Ising model on the Cairo pentagonal lattice, with J₁, J₂, J₄, W and h

The infinite Cairo pentagonal lattice has sites (0,0), (4,4) of type A and (1,−3), (−3,−1), (3,1), (−1,3) of type B, repeated with periods (8,0) and (0,8), with metric R² = x² + y². Each site has a spin σ = ±1, and H = Σ J σᵢσⱼ + Σ W σᵢσⱼσₖ − Σ h σᵢ, counting each pair once, with couplings labelled by symmetry class. W acts on every image of the right triangle (0,0), (3,1), (−1,3) (4/3 per site).

class | R² | example | pairs per site
1 | 8 | (5,−1) to (3,1), B–B | 1/3
2 | 10 | (0,0) to (3,1), A–B | 4/3
4 | 26 | (0,0) to (1,5), A–B | 4/3

Bound the ground-state energy per site, E₀, for (J₁, J₂, J₄, W, h) = (10, −2, 1, 1, 11), (5, 1, −1, 1, 5) and (5, 1, −1, 1, 9).

With spatial averages M = ⟨σ⟩, C = ⟨σᵢσⱼ⟩ and T = ⟨σᵢσⱼσₖ⟩, the energy per site is E = (1/3)J₁C₁ + (4/3)J₂C₂ + (4/3)J₄C₄ + (4/3)WT − (1/3)hM_A − (2/3)hM_B. An inequality that holds in every state of a small cluster can be averaged over all the cluster's symmetry images. That makes it a linear constraint on these moments in any configuration, periodic or not. Below, a, b, c, … are the values on a cluster's sites, in order, and brackets give the classes of their pairs. Each step adds a constraint that the last optimum violates, and minimizes E again. The steps were picked from a wider search, with the final certificate known.

For (10, −2, 1, 1, 11), E = −(11/3)M_A − (22/3)M_B + (10/3)C₁ − (8/3)C₂ + (4/3)C₄ + (4/3)T. Term by term, E ≥ −59/3 at the moments (M_A, M_B, C₁, C₂, C₄, T) = (1, 1, −1, 1, −1, −1).
On the pair a (5,−1), b (3,1) [types BB; in class 1], L₁ = ⟨(1−a)(1−b)⟩ = 1 − 2M_B + C₁ ≥ 0. It was −2 at the last optimum; now linear programming gives E ≥ −13 at (1, 1, 1, 1, −1, −1).
On (0,0), (1,5) [types AB; in class 4], L₂ = ⟨(1−a)(1−b)⟩ = 1 − M_A − M_B + C₄ ≥ 0. It was −2; now E ≥ −11 at (1, 0, −1, 1, 0, −1).
On (0,0), (3,1) [types AB; in class 2], L₃ = ⟨(1−a)(1+b)⟩ = 1 − M_A + M_B − C₂ ≥ 0. It was −1; now E ≥ −31/3 at (1, 1, 1, 1, 1, −1).
On the right triangle a (0,0), b (3,1), c (−1,3) [types ABB; ac in class 2; abc in T], ⟨(1−a)(1−b)(1+c) + (1+a)(1−b)(1−c)⟩ = 2 − 2M_B − 2C₂ + 2T, so L₄ = 1 − M_B − C₂ + T ≥ 0. It was −2; now E ≥ −25/3 at (1, 0, −1, 0, 0, −1).
On a (0,0), b (3,1), c (−1,3), d (1,5) [types ABBB], add these lines, whose means follow the arrows:
  −2a → −2M_A
  −(b + d) → −2M_B
  cd → C₁
  ab → C₂
  ad → C₄
  bd − bc → 0, in a further class 3, with R² = 20
  2abc → 2T
Over 2⁴ states the least sum is −3, so L₅ = 3 − 2M_A − 2M_B + C₁ + C₂ + C₄ + 2T ≥ 0. It was −2; now E ≥ −73/9 at (1, 1/3, −1/3, 1/3, 1/3, −1/3).
The certificate is E + 73/9 = (29/9)L₁ + (11/9)L₂ + (5/3)L₃ + (10/9)L₄ + (1/9)L₅ + (5/9)(1 − M_A), in which no term is negative. From above, a search of periodic cells suggests σ = −1 only where y ≡ 1 mod 6 (18-site cell). Per cell 4 of 6, 8 of 24 and 8 of 24 pairs are antiparallel, which matches the optimum, so E₀ = −73/9.
Relative to the ordering energy (a uniformly random configuration’s energy minus this one’s), 73/9, the gap went 142%, 60%, 36%, 27%, 2.7%, 0, and dropping one constraint reopens it to 77% (L₁), 27% (L₂), 19% (L₃), 27% (L₄) or 2.7% (L₅). For general couplings the multipliers are (2J₁ − 2J₂ − 2J₄ − 4W + h)/9 on L₁, (10J₄ + h − J₁ − 2J₂ − 4W)/9 on L₂, (J₁ − 2J₂ + 2J₄ − h)/3 on L₃, (4W + 2h − 2J₁ − 4J₂ − 4J₄)/9 on L₄, (J₁ + 2J₂ + 2J₄ + 4W − h)/9 on L₅ and (4J₂ + 7h − 4J₁ − 20J₄ − 4W)/9 on (1 − M_A). Varying h alone, the proof holds for 72/7 ≤ h ≤ 12. Below 72/7 the structure is beaten by σ = −1 only at (−3,−1), (3,1), (7,3), (4,4), (1,5), with periods (8,8), (8,−8) (12-site cell), with moments (1/2, 0, −1, 1/2, −1/2, −1/2). Above 12 it is beaten by σ = +1 everywhere, with moments (1, 1, 1, 1, 1, 1).

For (5, 1, −1, 1, 5), E = −(5/3)M_A − (10/3)M_B + (5/3)C₁ + (4/3)C₂ − (4/3)C₄ + (4/3)T. With L₁ to L₅, E ≥ −6 at (1, 1, 1, −1, 1, 0).
On the sites of L₃, L₆ = ⟨(1−a)(1−b)⟩ = 1 − M_A − M_B + C₂ ≥ 0. It was −2; now E ≥ −17/3 at (0, 0, −1, −1, 1, −1).
On (0,0), (3,1), (−1,3) [types ABB; ab in class 2; abc in T], ⟨(1−a)(1−b)(1+c) + (1+a)(1+b)(1+c)⟩ = 2 + 2M_B + 2C₂ + 2T, so L₇ = 1 + M_B + C₂ + T ≥ 0. It was −1; now E ≥ −49/9 at (2/3, 0, −1, −1/3, 1, −2/3).
On the sites of L₂, L₈ = ⟨(1−a)(1+b)⟩ = 1 − M_A + M_B − C₄ ≥ 0. It was −2/3; now E ≥ −16/3 at (1/3, 1/3, −1/3, −1/3, 1, −1).
On a (0,0), b (5,−1), c (4,4), d (−1,3) [types ABAB; da in class 2; ab, bc, cd in 4], one of a = b, b = c, c = d, d ≠ a must fail. Their failure rates obey 3(1 − C₄)/2 + (1 + C₂)/2 ≥ 1, or L₉ = 2 + C₂ − 3C₄ ≥ 0. It was −4/3; now E ≥ −41/9 at (2/3, 1/3, −1/3, 0, 2/3, −2/3).
On a (1,−3), b (−3,−1), c (5,−1), d (0,0), e (3,1), f (4,4), g (1,5) [types BBBABAB], add:
  −d − 2f → −3M_A
  c → M_B
  ce → C₁
  −(ad + ef) → −2C₂
  −(cd + cf + dg) → −3C₄
  ac − eg → 0, in class 3
  cg − bg → 0, in a further class 7, with R² = 52
  2efg + abd + ade → 4T
Over 2⁷ states the least sum is −6, so L₁₀ = 6 − 3M_A + M_B + C₁ − 2C₂ − 3C₄ + 4T ≥ 0. It was −2/3; now E ≥ −68/15 at (3/5, 1/5, −3/5, −1/5, 3/5, −3/5).
The certificate is E + 68/15 = (31/30)L₁ + (3/5)L₅ + (7/30)L₆ + (2/15)L₈ + (17/30)L₉ + (1/30)L₁₀. Take σ = −1 only where 4x + 3y ≡ 0, 3, 9, 17, 19, 20, 21, 23, 31, 37 mod 40 (30-site cell). Per cell 8 of 10, 24 of 40 and 8 of 40 pairs are antiparallel, which matches the optimum, so E₀ = −68/15.
Relative to the ordering energy, 68/15, the gap went 32%, 25%, 20%, 18%, 0.49%, 0, and dropping one constraint reopens it to 36% (L₁), 4.6% (L₅), 2.9% (L₆), 0.84% (L₈), 12% (L₉) or 0.49% (L₁₀). As C₂ = −1/5 − (3/10)L₁ + (3/5)L₅ − (3/5)L₆ + (3/10)L₈ + (2/5)L₉ − (3/10)L₁₀, any configuration within ε of E₀ has −1/5 − 9ε ≤ C₂ ≤ −1/5 + (9/4)ε.

For (5, 1, −1, 1, 9), E = −3M_A − 6M_B + (5/3)C₁ + (4/3)C₂ − (4/3)C₄ + (4/3)T. With L₁ to L₁₀, E ≥ −44/7 at (5/7, 3/7, −1/7, 1/7, 5/7, −3/7).
The certificate is E + 44/7 = (67/42)L₁ + (22/21)L₄ + (97/42)L₆ + (10/21)L₈ + (3/14)L₉ + (1/14)L₁₀. Take σ = −1 only at (5,−1), (−1,3), (4,4), (9,5), (3,9), with periods (16,0), (0,16) (24-site cell). Per cell 4 of 8, 12 of 32 and 4 of 32 pairs are antiparallel, and the moments are (3/4, 1/2, 0, 1/4, 3/4, −1/4), so −44/7 ≤ E₀ ≤ −25/4. The gap, (1/14)·(1/2) = 1/28, comes from L₁₀ = 1/2. The search did not close it.
Relative to the ordering energy, 25/4, the gap is 0.57%, and dropping one constraint widens it to 49% (L₁), 17% (L₄), 25% (L₆), 3.1% (L₈), 4.0% (L₉) or 1.3% (L₁₀). The simpler choice of σ = +1 everywhere has moments (1, 1, 1, 1, 1, 1), so the certificate's nonzero term is L₁₀ = 4, and it lies (1/14)·4 = 2/7 above the lower bound.

The searches whose results were kept took 0.4 s.